Three charges in a plane, odd under reflection: a lower bound from the local energy, built term by term

Particles 1, 2 and 3 move in the xy plane with masses 1, 2 and 2 and charges −1, −1 and 2, and their centre of mass is at rest. The distances of 1 and 2 from 3 are a and b, and from each other u. Throughout, ∇² stands for Σ∇ᵢ²/mᵢ and ∇f·∇g for Σ∇ᵢf·∇ᵢg/mᵢ, summed over the moving particles. E is the lowest level with orbital angular momentum 0 whose spatial wave function is odd under y → −y. In units with ħ = 1, in which the Coulomb energy of unit charges at unit distance is 1,
  H = −∇²/2 + V, with V = −2/a − 2/b + 1/u.
A large variational calculation gives E ≈ −1.09648 (computed), and the continuum for this symmetry starts at −8/9 (the symmetry rules out s orbitals). The task is to prove a lower bound without a basis set.

The configurations are |a − b| ≤ u ≤ a + b. The cosines of the triangle's angles at 1, 2 and 3 are c₁ = (a² + u² − b²)/(2au), c₂ = (b² + u² − a²)/(2bu) and c = (a² + b² − u²)/(2ab). The Cartesian coordinates x₁, y₁, x₂, y₂ are measured from 3. The lowest state is unique and has no nodes beyond those that its symmetry forces, so it is χ times a function of a, b and u, where χ = x₁y₂ − y₁x₂. As ∇²χ = 0, ∇²(χf) = χΔf, where Δf = ∇²f + 2∇χ·∇f/χ. Then
  |∇a|² = 3/2, |∇b|² = 1, |∇u|² = 3/2, ∇a·∇b = c/2, ∇a·∇u = c₁, ∇b·∇u = c₂/2, Δa = 9/(2a), Δb = 3/b, Δu = 9/(2u).

The local energy of φ = χ exp(−S) is
  W = Hφ/φ = V + ΔS/2 − |∇S|²/2.
For any state ψ of this form, integration by parts gives ⟨ψ|H − W|ψ⟩ = ∫|∇ψ − ψ∇φ/φ|²/2 ≥ 0, so E ≥ inf W (Barta's inequality). Here S must be finite inside the region. It may have cusps, but no kink across a surface, which would add a delta function to W. W is concave in the coefficients of S, so optimizing them is a convex problem with one constraint for each configuration, and only a few constraints are active. Adding a multiple of f to S changes W at the rate Δf/2 − ∇S·∇f. It can raise the best bound by at most its coefficient times the sum of these rates, weighted by the active constraints' Lagrange multipliers. Limits are for ε → 0⁺. Where W diverges, the constraint is that its leading coefficient is not negative, and the rates are those of that coefficient. The rates use the printed coefficients. Multipliers and optimized values are only computed. The multipliers add up to 1, apart from those where W diverges, and negligible ones are left out. “Proved” means that W ≥ the bound, with its denominators cleared, was verified rigorously for all configurations by Bernstein subdivision. Proved bounds are rounded down, and the gaps and their percentages come from the bounds and E as printed.

Start with S = αa + βb + γu, for which
  W = (9α − 8)/(4a) + (3β − 4)/(2b) + (9γ + 4)/(4u) − 3α²/4 − β²/2 − 3γ²/4 − αβc/2 − αγc₁ − βγc₂/2.
With γ = 0, β = 1.34 and α = 0.9, E ≥ −2.11 is proved, which leaves a gap of 1.0 to the computed E.
At the optimum, the active constraints are:
  (1) a = 1/ε + 2, b = 2, u = 1/ε (particle 1 far away, in line on the same side of 3): W → −3α²/4 − αβ/2 − αγ − β²/2 + βγ/2 − 3γ²/4 + 3β/4 − 1, multiplier 0.5
  (2) a = 2, b = 1/ε + 2, u = 1/ε (particle 2 far away, in line on the same side of 3): W → −3α²/4 − αβ/2 + αγ − β²/2 − βγ/2 − 3γ²/4 + 9α/8 − 1, multiplier 0.5
  (3) a = 2 + ε, b = ε, u = 2 (particle 2 at 3, in line on the same side of 3): εW → 3β/2 − 2, multiplier 0.94
  (4) a = ε, b = 2 + ε, u = 2 (particle 1 at 3, in line on the same side of 3): εW → 9α/4 − 2, multiplier 0.64
Constraint (1) lies on a = 1/ε + ℓ, b = ℓ, u = 1/ε for some ℓ, where
  W → (3β − 4)/(2ℓ) − (0.5α + β − 0.5γ)²/2 − 5(α + γ)²/8.

Each new term comes from a scan of simple ones, with constants sized from the variational wave function. Every candidate in turn is added, with all the coefficients roughly optimized, and one is picked by how much of the gap it closes, with a penalty for a long Δf. The other candidates shown are sampled afterwards, favouring those that gain, but leaving out any that beat it or nearly tie. Pairs of the candidates shown are tried too, though some may be skipped. A pair is kept only if it looks clearly better than those tried that include the term picked and have no tiny coefficient. The search also tries dropping a term that it added earlier, or changing any constant in it. These tries are reported only when they are adopted.

Round 1. About 190 candidates are tried for a term δf, including these:
  f = abu/(3 + a + b + u)².
  f = ab/(a + b), Δf = (6a⁴ + 4a³b + 5ab³ − 2abu² + 9b⁴)/(2ab(a + b)³).
  f = ln(2 + a − b + u), Δf = 9/(2a(2 + a − b + u)) − 3/(b(2 + a − b + u)) + 9/(2u(2 + a − b + u)) − (4 − c + 2c₁ − c₂)/(2 + a − b + u)².
  f = au/(2 + a + u)², Δf = 9a/(2u(2 + a + u)²) + 9u/(2a(2 + a + u)²) + 2c₁/(2 + a + u)² − a(15 + 4c₁)/(2 + a + u)³ − u(15 + 4c₁)/(2 + a + u)³ + 6au(3 + 2c₁)/(2 + a + u)⁴.
With all the coefficients optimized again:
  f | rates at (1), (2), (3), (4) | weighted sum | best δ | bound
  abu/(3 + a + b + u)² | −0.26, −0.224, 0.122, 0.184 | −0.0096 | no gain (meaning under about 1% of what is left to gain)
  ab/(a + b) | −1.0, −0.90, 1.5, 2.3 | 1.9 | 0.35 | −1.66
  ln(2 + a − b + u) | 0, 0.56, −0.25, 1.1 | 0.75 | 0.30 | −2.06
  au/(2 + a + u)² | 0, 0, 0, 0.28 | 0.18 | no gain
Keep ab/(a + b), so that S = αa + βb + γu + δab/(a + b).
With δ = 0.35, γ = 0.5, β = 1 and α = 0.57, E ≥ −1.68 is proved, which leaves a gap of 0.58.
At the optimum, the active constraints are:
  (1) a = 1/ε² + 1/ε, b = 1/ε, u = 1/ε² (both far away, in line on the same side of 3): W → −3α²/4 − αβ/2 − αγ − αδ/2 − β²/2 + βγ/2 − βδ − 3γ²/4 + γδ/2 − δ²/2, multiplier 1
  (2) a = 0.5ε, b = ε, u = 1.5ε (both at 3, in line on opposite sides of 3): εW → 9α/2 + 3β/2 + 3γ/2 + 3δ/2 − 16/3, multiplier 0.45
  (3) a = 2 + ε, b = ε, u = 2 (particle 2 at 3, in line on the same side of 3): εW → 3β/2 + 3δ/2 − 2, multiplier 0.45

Round 2. About 190 candidates are tried for a term ηf, including these:
  f = 1/(20 + a + u), Δf = −9/(2a(20 + a + u)²) − 9/(2u(20 + a + u)²) + 2(3 + 2c₁)/(20 + a + u)³.
  f = ln(5 + u²), Δf = 12/(5 + u²) − 6u²/(5 + u²)².
  f = u², Δf = 12. It makes ε²W → −3η² at a = 1/ε + 2, b = 2, u = 1/ε, so η = 0.
  f = ln(5 + a − b + u), Δf = 9/(2a(5 + a − b + u)) − 3/(b(5 + a − b + u)) + 9/(2u(5 + a − b + u)) − (4 − c + 2c₁ − c₂)/(5 + a − b + u)².
  f = 1/(5 + a + b), Δf = −9/(2a(5 + a + b)²) − 3/(b(5 + a + b)²) + (5 + 2c)/(5 + a + b)³.
  f = 1/(20 + b + u), Δf = −3/(b(20 + b + u)²) − 9/(2u(20 + b + u)²) + (5 + 2c₂)/(20 + b + u)³.
With all the coefficients optimized again:
  f | rates at (1), (2), (3) | weighted sum | best η | bound
  1/(20 + a + u) | 0, −0.015, 0 | −0.0068 | −170 | −1.36
  ln(5 + u²) | 0, 0, 0 | 0 | no gain
  ln(5 + a − b + u) | 0, 0.9, −0.17 | 0.33 | 0.59 | −1.54
  1/(5 + a + b) | 0, −0.24, −0.031 | −0.12 | −12 | −1.24
  1/(20 + b + u) | 0, −0.0075, −0.0031 | −0.0048 | −110 | −1.43
Keep 1/(5 + a + b), so that S = αa + βb + γu + δab/(a + b) + η/(5 + a + b).
With η = −12, δ = 0.63, γ = 0.23, β = 0.77 and α = 0.31, E ≥ −1.248 is proved, which leaves a gap of 0.15.
At the optimum, the active constraints are:
  (1) a = 3.69, b = 0.83, u = 3.36 (61° apart as seen from 3): multiplier 0.42
  (2) a = 1.48, b = 1.13, u = 2.15 (110° apart as seen from 3): multiplier 0.38
  (3) a = 0.88, b = 5.64, u = 4.76 (in line on the same side of 3): multiplier 0.14
  (4) a = 1/ε, b = 1/ε² + 1/ε, u = 1/ε² (both far away, in line on the same side of 3): W → −3α²/4 − αβ/2 + αγ − 3αδ/2 − β²/2 − βγ/2 − βδ/2 − 3γ²/4 + γδ − 3δ²/4, multiplier 0.06

Round 3. About 190 candidates are tried for a term ζf, including these:
  f = ln(3 + u), Δf = 9/(2u(3 + u)) − 3/(2(3 + u)²).
  f = u²/(2 + a + b), Δf = 12/(2 + a + b) − 9u²/(2a(2 + a + b)²) − 3u²/(b(2 + a + b)²) − 2u(2c₁ + c₂)/(2 + a + b)² + u²(5 + 2c)/(2 + a + b)³.
  f = b(u − a)/(2 + a + u).
  f = a²/(10 + a), Δf = 12/(10 + a) − 21a/(2(10 + a)²) + 3a²/(10 + a)³.
  f = ab/(a + b + u), Δf = 3a/(b(a + b + u)) + 9b/(2a(a + b + u)) + c/(a + b + u) − a(5 + c + c₂)/(a + b + u)² − 9ab/(2u(a + b + u)²) − b(15 + 2c + 4c₁)/(2(a + b + u)²) + 2ab(4 + c + 2c₁ + c₂)/(a + b + u)³.
  f = ln(1 + u), Δf = 9/(2u(1 + u)) − 3/(2(1 + u)²).
With all the coefficients optimized again:
  f | rates at (1), (2), (3), (4) | weighted sum | best ζ | bound
  ln(3 + u) | −0.0082, −0.087, 0.060, 0 | −0.028 | −0.59 | −1.230
  u²/(2 + a + b) | 0.35, −0.27, 1.0, 3.3 | 0.38 | 0.15 | −1.208
  b(u − a)/(2 + a + u) | 0.0029, −0.047, −1.6, 1.8 | −0.13 | −0.088 | −1.236
  a²/(10 + a) | −0.24, 0.24, 0.28, −1.6 | −0.066 | −0.050 | −1.243
  ab/(a + b + u) | 0.099, 0.027, 0.41, −0.78 | 0.062 | 1.3 | −1.187
  ln(1 + u) | −0.024, −0.17, 0.075, 0 | −0.064 | −0.45 | −1.221
Keep ab/(a + b + u), so that S = αa + βb + γu + δab/(a + b) + η/(5 + a + b) + ζab/(a + b + u).
With ζ = 1.3, η = −8.3, δ = −0.07, γ = 0.25, β = 0.754 and α = 0.31, E ≥ −1.188 is proved, which leaves a gap of 0.092.
At the optimum, the active constraints are:
  (1) a = 1.56, b = 1.02, u = 2.06 (104° apart as seen from 3): multiplier 0.5
  (2) a = 4.63, b = 1.17, u = 4.04 (53° apart as seen from 3): multiplier 0.43
  (3) a = 1/ε², b = 1/ε² + 1/ε, u = 1/ε (both far away, in line on the same side of 3): multiplier 0.07
  (4) a = ε, b = 1/ε + ε, u = 1/ε (particle 1 at 3, particle 2 far away, in line on the same side of 3): εW → 9α/4 + 9δ/4 + 9ζ/8 − 2, multiplier 0.079
  (5) a = 1/ε + ε, b = ε, u = 1/ε (particle 2 at 3, particle 1 far away, in line on the same side of 3): εW → 3β/2 + 3δ/2 + 3ζ/4 − 2, multiplier 0.00062

Round 4. The term ab/(a + b) now adds little, as the others alone can reach −1.189.
Drop it, so that S = αa + βb + γu + η/(5 + a + b) + ζab/(a + b + u).
With ζ = 1.14, η = −8, γ = 0.26, β = 0.78 and α = 0.32, E ≥ −1.19 is proved, which leaves a gap of 0.094.
At the optimum, the active constraints are:
  (1) a = 5.45, b = 1.24, u = 4.65 (45° apart as seen from 3): multiplier 0.5
  (2) a = 1.41, b = 1.08, u = 2.01 (107° apart as seen from 3): multiplier 0.5
  (3) a = ε, b = 1/ε + ε, u = 1/ε (particle 1 at 3, particle 2 far away, in line on the same side of 3): εW → 9α/4 + 9ζ/8 − 2, multiplier 0.057

Round 5. About 190 candidates are tried for a term δf, including these:
  f = u²/(a + b), Δf = 12/(a + b) − 9u²/(2a(a + b)²) − 3u²/(b(a + b)²) − 2u(2c₁ + c₂)/(a + b)² + u²(5 + 2c)/(a + b)³.
  f = ln(5 + a² + b²), Δf = 2(50 + 6a² + 7b² + u²)/(5 + a² + b²)².
  f = b²/(3 + a + b + u), Δf = 8/(3 + a + b + u) − 9b²/(2a(3 + a + b + u)²) − 9b²/(2u(3 + a + b + u)²) − b(7 + 2c + 2c₂)/(3 + a + b + u)² + 2b²(4 + c + 2c₁ + c₂)/(3 + a + b + u)³.
  f = (b − u)/(3 + a), Δf = 3/(b(3 + a)) − 9/(2u(3 + a)) − 9(b − u)/(2a(3 + a)²) + (2c₁ − c)/(3 + a)² + 3(b − u)/(3 + a)³.
  f = u²/(3 + u), Δf = 12/(3 + u) − 21u/(2(3 + u)²) + 3u²/(3 + u)³.
  f = a²/(10 + a).
With all the coefficients optimized again:
  f | rates at (1), (2), (3) | weighted sum | best δ | bound
  u²/(a + b) | 1.03, −0.412, −2.25 | 0.18 | 0.024 | −1.186
  ln(5 + a² + b²) | −0.30, 0.48, 0 | 0.09 | 0.059 | −1.186
  b²/(3 + a + b + u) | 0.030, 0.15, −0.56 | 0.058 | 0.050 | −1.187
  (b − u)/(3 + a) | −0.084, 0.15, 0 | 0.033 | 0.15 | −1.186
  u²/(3 + u) | 0.14, 0.016, 0 | 0.078 | 0.46 | −1.163
  a²/(10 + a) | −0.49, 0.25, 0 | −0.12 | −0.029 | −1.187
Keep u²/(3 + u), so that S = αa + βb + γu + η/(5 + a + b) + ζab/(a + b + u) + δu²/(3 + u).
With δ = 0.46, ζ = 1.22, η = −9.5, γ = −0.13, β = 0.73 and α = 0.28, E ≥ −1.165 is proved, which leaves a gap of 0.069.
At the optimum, the active constraints are:
  (1) a = 3.79, b = 1.06, u = 3.53 (68° apart as seen from 3): multiplier 0.71
  (2) a = 1.27, b = 0.95, u = 1.6 (91° apart as seen from 3): multiplier 0.2
  (3) a = 1/ε², b = 1/ε, u = 1/ε² + 1/ε (both far away, in line on opposite sides of 3): multiplier 0.09
  (4) a = ε, b = 1/ε + ε, u = 1/ε (particle 1 at 3, particle 2 far away, in line on the same side of 3): εW → 9α/4 + 9ζ/8 − 2, multiplier 0.077
  (5) a = ε, b = ε, u = 2ε (both at 3, in line on opposite sides of 3): εW → 9α/4 + 3β/2 + 9γ/8 + 53ζ/128 − 3η/20 − 7/2, multiplier 0.018

Round 6. About 180 candidates are tried for a term κf, including these:
  f = u²/(20 + a + b)², Δf = 12/(20 + a + b)² − 9u²/(a(20 + a + b)³) − 6u²/(b(20 + a + b)³) − 4u(2c₁ + c₂)/(20 + a + b)³ + 3u²(5 + 2c)/(20 + a + b)⁴.
  f = (a − b)³/(3 + u)², Δf = 27(a − b)²/(2a(3 + u)²) − 9(a − b)²/(b(3 + u)²) + 3(5 − 2c)(a − b)/(3 + u)² − 9(a − b)³/(u(3 + u)³) + 6(a − b)²(c₂ − 2c₁)/(3 + u)³ + 9(a − b)³/(3 + u)⁴.
  f = (u − a)/(5 + b), Δf = −9/(2a(5 + b)) + 9/(2u(5 + b)) − 3(u − a)/(b(5 + b)²) + (c − c₂)/(5 + b)² + 2(u − a)/(5 + b)³.
  f = u²/(2 + a + b)², Δf = 12/(2 + a + b)² − 9u²/(a(2 + a + b)³) − 6u²/(b(2 + a + b)³) − 4u(2c₁ + c₂)/(2 + a + b)³ + 3u²(5 + 2c)/(2 + a + b)⁴.
With all the coefficients optimized again:
  f | rates at (1), (2), (3), (4), (5) | weighted sum | best κ | bound
  u²/(20 + a + b)² | 0.0028, 0.0049, 0, 0, 0 | 0.0030 | no gain
  (a − b)³/(3 + u)² | 0.015, 0.12, 6.7, 6.8, 0 | 1.2 | 0.010 | −1.157
  (u − a)/(5 + b) | 0.091, −0.062, 0, 0, −0.23 | 0.048 | 0.21 | −1.158
  u²/(2 + a + b)² | 0.080, 0.055, 0, 0, 0 | 0.068 | 0.26 | −1.151
Keep u²/(2 + a + b)², so that S = αa + βb + γu + η/(5 + a + b) + ζab/(a + b + u) + δu²/(3 + u) + κu²/(2 + a + b)².
With κ = 0.26, δ = 0.44, ζ = 1.2, η = −9.5, γ = −0.14, β = 0.762 and α = 0.3, E ≥ −1.154 is proved, which leaves a gap of 0.058.
At the optimum, the active constraints are:
  (1) a = 4.19, b = 1.18, u = 3.89 (67° apart as seen from 3): multiplier 0.74
  (2) a = 1.21, b = 0.97, u = 2 (133° apart as seen from 3): multiplier 0.23
  (3) a = 1/ε, b = 2/ε, u = 1/ε (both far away, in line on the same side of 3): multiplier 0.03
  (4) a = ε, b = 40 + ε, u = 40 (particle 1 at 3, in line on the same side of 3): εW → 9α/4 + 9ζ/8 − η/900 − 100κ/1029 − 2, multiplier 0.079
  (5) a = 2 + ε, b = 2, u = ε (particles 1 and 2 together): εW → 9γ/4 − 9ζ/16 + 1, multiplier 0.035

Round 7. About 170 candidates are tried for a term νf, including these:
  f = b²/(2 + a + u)², Δf = 8/(2 + a + u)² − 9b²/(a(2 + a + u)³) − 9b²/(u(2 + a + u)³) − 4b(c + c₂)/(2 + a + u)³ + 6b²(3 + 2c₁)/(2 + a + u)⁴.
  f = 1/(20 + b + u).
  f = (a − b)²/(2 + a + b)³, Δf = 9(a − b)/(a(2 + a + b)³) − 6(a − b)/(b(2 + a + b)³) + (5 − 2c)/(2 + a + b)³ − 27(a − b)²/(2a(2 + a + b)⁴) − 9(a − b)²/(b(2 + a + b)⁴) − 6(a − b)/(2 + a + b)⁴ + 6(5 + 2c)(a − b)²/(2 + a + b)⁵.
  f = ab/(2 + a + b)², Δf = 3a/(b(2 + a + b)²) + 9b/(2a(2 + a + b)²) + c/(2 + a + b)² − 2a(5 + c)/(2 + a + b)³ − b(15 + 2c)/(2 + a + b)³ + 3ab(5 + 2c)/(2 + a + b)⁴.
  f = ln(10 + b²), Δf = 8/(10 + b²) − 4b²/(10 + b²)².
  f = ln(5 + b + u), Δf = 3/(b(5 + b + u)) + 9/(2u(5 + b + u)) − (5 + 2c₂)/(2(5 + b + u)²).
With all the coefficients optimized again:
  f | rates at (1), (2), (3), (4), (5) | weighted sum | best ν | bound
  b²/(2 + a + u)² | 0.010, 0.077, 0, −0.097, −0.28 | 0.0076 | no gain
  1/(20 + b + u) | 0.00042, −0.00035, 0, 0, −0.0046 | 0.000069 | no gain
  (a − b)²/(2 + a + b)³ | 0.0088, 0.045, 0, −0.0059, 0 | 0.016 | 0.91 | −1.142
  ab/(2 + a + b)² | −0.021, −0.0042, 0, 0.051, 0 | −0.012 | −0.53 | −1.148
  ln(10 + b²) | 0.043, 0.17, 0, 0, 0 | 0.071 | 0.13 | −1.144
  ln(5 + b + u) | −0.029, 0.015, 0, 0, 0.32 | −0.0068 | no gain
Keep (a − b)²/(2 + a + b)³, so that S = αa + βb + γu + η/(5 + a + b) + ζab/(a + b + u) + δu²/(3 + u) + κu²/(2 + a + b)² + ν(a − b)²/(2 + a + b)³.
With ν = 0.9, κ = 0.22, δ = 0.41, ζ = 1.24, η = −9.2, γ = −0.13, β = 0.755 and α = 0.279, E ≥ −1.144 is proved, which leaves a gap of 0.048.

So far, S = 0.279a + 0.755b − 0.13u − 9.2/(5 + a + b) + 1.24ab/(a + b + u) + 0.41u²/(3 + u) + 0.22u²/(2 + a + b)² + 0.9(a − b)²/(2 + a + b)³
gives E ≥ −1.144. The gap is 4.7% of the first one, and 23% of the binding energy. Optimized, all the terms give −1.142, and leaving out one that was added earlier would give:
  without 1/(5 + a + b): −1.40
  without ab/(a + b + u): −2.07
  without u²/(3 + u): −1.169
  without u²/(2 + a + b)²: −1.150

The search went further. Those steps are left out, as each gained little or was not proved, but they did lead to a better bound. The best one proved is E ≥ −1.138, which leaves a gap of 0.042, and comes from
  S = 0.27a + 0.722b − 0.127u − 9.6/(5 + a + b) + 1.26ab/(a + b + u) + 0.4u²/(3 + u) + 0.2u²/(2 + a + b)² + (a − b)²/(2 + a + b)³ + 0.13 ln(10 + b²).